The best order of 7 unequal line charges in a linear harmonic trap

7 classical particles move on the x axis: 6 of kind A (charge q = 2, trap energy x²) and 1 of kind B (charge q = 9, trap energy 4.5x²). A pair at distance r adds −qq′ ln r. Find the order in the ground state, and enclose its energy E₀.

Bounds, including the cost of other orders, are rounded outwards (lower ones down, upper ones up), and the closest rival's energy down and its slack up. Percentages come from the printed bounds.

Clusters first. Write each trap energy as kx²/2. The k total 21, so Lagrange's identity bounds the trap energy below by Σ_pairs kk′r²/42, and each pair can be minimized alone.
pair | number | energy | best r | minimum
AA | 15 | (2/21)r² − 4 ln r | 4.583 | −4.0890
AB | 6 | (3/7)r² − 18 ln r | 4.583 | −18.4007
So E₀ ≥ −171.74. The sum of a triple's three such pair energies has the minimum (certified as below) AAA −10.881 (×20), ABA −38.416 (×15). Each pair lies in 5 triples, and dividing the total by 5 gives E₀ ≥ −158.78. The 35 clusters of 4, divided by 10, give −148.44. The 21 clusters of 5, divided by 10, give −141.38.

In a fixed order each pair energy is convex in x′ − x, so it lies above its tangent at trial positions, a constant force qq′/r. The particles then decouple. With G the net force on one from the others, minimizing kx²/2 − Gx gives E ≥ E_trial − Σ (kx − G)²/(2k) for that whole order. Take AAABAAA at −4.9, −3.6, −2.4, 0, 2.4, 3.6, 4.9. For each later particle, a row gives the distance, the pair energy and the force on that particle.
A₁ | 1.3, −1.0495, 3.077 | 2.5, −3.6652, 1.6 | 4.9, −28.6062, 3.673 | 7.3, −7.9515, 0.548 | 8.5, −8.5603, 0.471 | 9.8, −9.1295, 0.408
A₂ | 1.2, −0.7293, 3.333 | 3.6, −23.0568, 5 | 6, −7.167, 0.667 | 7.2, −7.8963, 0.556 | 8.5, −8.5603, 0.471
A₃ | 2.4, −15.7584, 7.5 | 4.8, −6.2745, 0.833 | 6, −7.167, 0.667 | 7.3, −7.9515, 0.548
B₄ | 2.4, −15.7584, 7.5 | 3.6, −23.0568, 5 | 4.9, −28.6062, 3.673
A₅ | 1.2, −0.7293, 3.333 | 2.5, −3.6652, 1.6
A₆ | 1.3, −1.0495, 3.077
particle | G | kx | slack
A₁ | −9.777 | −9.8 | 0.000132
A₂ | −6.95 | −7.2 | 0.0156
A₃ | −4.615 | −4.8 | 0.00856
B₄ | 0 | 0 | 0
A₅ | 4.615 | 4.8 | 0.00856
A₆ | 6.95 | 7.2 | 0.0156
A₇ | 9.777 | 9.8 | 0.000132
The rows' pair energies sum to −58.9622 − 47.4097 − 37.1514 − 67.4214 − 4.3945 − 1.0495, and the trap adds 85.4600. The minimum for AAABAAA is therefore in [−130.978, −130.928].

trial for AAABAAA | lower | upper | gap/(Σ_pairs qq′)
equal spacing 1.6 from −4.8, matched to the equilibrium | −151 | −125 | 15%
equilibrium rounded to 0.1 | −130.978 | −130.928 | 0.030%
equilibrium rounded to 0.01 | −130.9488 | −130.9465 | 0.0014%
equilibrium rounded to 0.001 | −130.9471259 | −130.9471225 | 2.0×10⁻⁶%
Here Σ_pairs qq′ = 168. Measured from the final upper bound, the cluster bounds leave 24%, 17%, 10% and 6.2%.

The closest rival, AAAABAA, taken at −4.9, −3.6, −2.5, −1.4, 0.9, 3.4, 4.8, has the unbalanced forces −0.084, −0.225, 0.147, 0.093, 0.308, 0.108, −0.046, so it can't go below its energy less its slack, −130.600 − 0.031 = −130.631. Certifying all 4 orders (up to reflection) at their equilibria, in interval arithmetic, took under 0.01 s.
rank | order | spacings | E, at least
1 | AAABAAA | 1.32, 1.19, 2.36, 2.36, 1.19, 1.32 | −130.9471240
2 | AAAABAA | 1.30, 1.14, 1.10, 2.30, 2.50, 1.38 | −130.610
3 | AAAAABA | 1.29, 1.11, 1.05, 1.06, 2.29, 2.80 | −129.52
4 | AAAAAAB | 1.28, 1.10, 1.03, 1.01, 1.05, 2.33 | −127.30
The first equilibrium's energy is at most −130.9471239. So −130.9471240 ≤ E₀ ≤ −130.9471239, and the ground state is AAABAAA. Any inequivalent order costs at least 0.33 more, about 0.20% of Σ_pairs qq′.